Concavity between exact solutions for a sextic potential on the line

(a) A particle on the line has H = −d²/dx² + V with V = 9x⁶ + 3x⁴ − 71x²/4 (ħ²/2m = 1). E₀ is its lowest energy. Enclose E₀ using nearby potentials whose lowest states are known in closed form.
(b) As in (a), with V = 9x⁶ + 12x⁴ − 14x².

Bounds, including those on roots, are rounded outwards (lower ones down, upper ones up). Gaps and percentages come from the rounded numbers as printed.

(a) The ground state has no node, so work among even states. By symmetry all formulas are written for x > 0.

Let λ be the coefficient of x² in V, here −71/4. The lowest level E(λ) is a minimum of linear functions, so it is concave. With φ = e^(−3x⁴/4 − x²/4),
  Hφ = [(λ + 35/4)x² + 1/2]φ
  H(x²φ) = [(λ + 83/4)x⁴ + 5x²/2 − 2]φ
  H(x⁴φ) = [(λ + 131/4)x⁶ + 9x⁴/2 − 12x²]φ
At λ = −12N − 35/4, H keeps polynomials of degree N in x², times φ. The N + 1 eigenfunctions so found have at most N nodes in x > 0, so they are the lowest.

N = 0, λ = −35/4: E = 1/2.

N = 1, λ = −83/4: the matrix [[1/2, −2], [−12, 5/2]] has the characteristic polynomial (2E + 7)(2E − 13)/4, with lowest root −7/2.

N = 2, λ = −131/4: the matrix [[1/2, −2, 0], [−24, 5/2, −12], [0, −12, 9/2]] has the characteristic polynomial E³ − 15E²/2 − 709E/4 + 2259/8, with lowest root between −10.9818 and −10.9817.

The chord from N = 0 to 1 lies under the curve, so E₀ ≥ (1/4)(0.5) + (3/4)(−3.5) ≥ −2.5. The chord from N = 2 to 1, continued, lies over it: E₀ ≤ (5/4)(−3.5) − (1/4)(−10.9818) ≤ −1.6295.

A trial state does better. Take ψ = (1 + 4x²)φ with φ = e^(−2x²), so that ψ′/φ = 4x − 16x³. Averaging over the normalized φ², ⟨xⁿ⁺²⟩/⟨xⁿ⟩ = (n + 1)/8, so ⟨x²⟩ = 1/8, ⟨x⁴⟩ = 3/64, ⟨x⁶⟩ = 15/512, ⟨x⁸⟩ = 105/4096 and ⟨x¹⁰⟩ = 945/32768. Then
  norm = ⟨16x⁴ + 8x² + 1⟩ = 3/4 + 1 + 1 = 11/4
  kinetic = ⟨256x⁶ − 128x⁴ + 16x²⟩ = 15/2 − 6 + 2 = 7/2
  potential = ⟨144x¹⁰ + 120x⁸ − 251x⁶ − 139x⁴ − 71x²/4⟩ = 8505/2048 + 1575/512 − 3765/512 − 417/64 − 71/32 = −18143/2048
and E₀ ≤ (7/2 − 18143/2048)/(11/4) = −10975/5632 < −1.9486.

So −2.5000 ≤ E₀ ≤ −1.9486, a gap of 9.8% of the zero-point energy (5.64). Numerically (uncertified) E₀ ≈ −2.22848. On the same scale the lower bound misses it by 4.8%, and the upper bounds −1.6295 and −1.9486 by 11% and 5.0%.

(b) Let λ be the coefficient of x² in V, here −14. With φ = e^(−3x⁴/4 − x²),
  Hφ = [(λ + 5)x² + 2]φ
  H(x²φ) = [(λ + 17)x⁴ + 10x² − 2]φ
  H(x⁴φ) = [(λ + 29)x⁶ + 18x⁴ − 12x²]φ
At λ = −12N − 5, H keeps polynomials of degree N in x², times φ.

N = 0, λ = −5: E = 2.

N = 1, λ = −17: the matrix [[2, −2], [−12, 10]] has the characteristic polynomial E² − 12E − 4, with lowest root 6 − 2√10, between −0.3246 and −0.3245.

N = 2, λ = −29: the matrix [[2, −2, 0], [−24, 10, −12], [0, −12, 18]] has the characteristic polynomial E³ − 30E² + 44E + 792, with lowest root between −4.2112 and −4.2111.

The chord from N = 0 to 1 lies under the curve, so E₀ ≥ (1/4)(2) + (3/4)(−0.3246) ≥ 0.2565. The chord from N = 2 to 1, continued, lies over it: E₀ ≤ (5/4)(−0.3245) − (1/4)(−4.2112) ≤ 0.6472.

A trial state does better. Take ψ = (1 + 5x²/2)φ with φ = e^(−5x²/2), so that ψ′/φ = −25x³/2. Averaging over the normalized φ², ⟨xⁿ⁺²⟩/⟨xⁿ⟩ = (n + 1)/10, so ⟨x²⟩ = 1/10, ⟨x⁴⟩ = 3/100, ⟨x⁶⟩ = 3/200, ⟨x⁸⟩ = 21/2000 and ⟨x¹⁰⟩ = 189/20000. Then
  norm = ⟨25x⁴/4 + 5x² + 1⟩ = 3/16 + 1/2 + 1 = 27/16
  kinetic = ⟨625x⁶/4⟩ = 75/32
  potential = ⟨225x¹⁰/4 + 120x⁸ − 37x⁶/2 − 58x⁴ − 14x²⟩ = 1701/3200 + 63/50 − 111/400 − 87/50 − 7/5 = −5203/3200
and E₀ ≤ (75/32 − 5203/3200)/(27/16) = 2297/5400 < 0.4254.

So 0.2565 ≤ E₀ ≤ 0.4254, a gap of 4.9% of the zero-point energy (3.46). Numerically (uncertified) E₀ ≈ 0.35855. On the same scale the lower bound misses it by 2.9%, and the upper bounds 0.6472 and 0.4254 by 8.3% and 1.9%.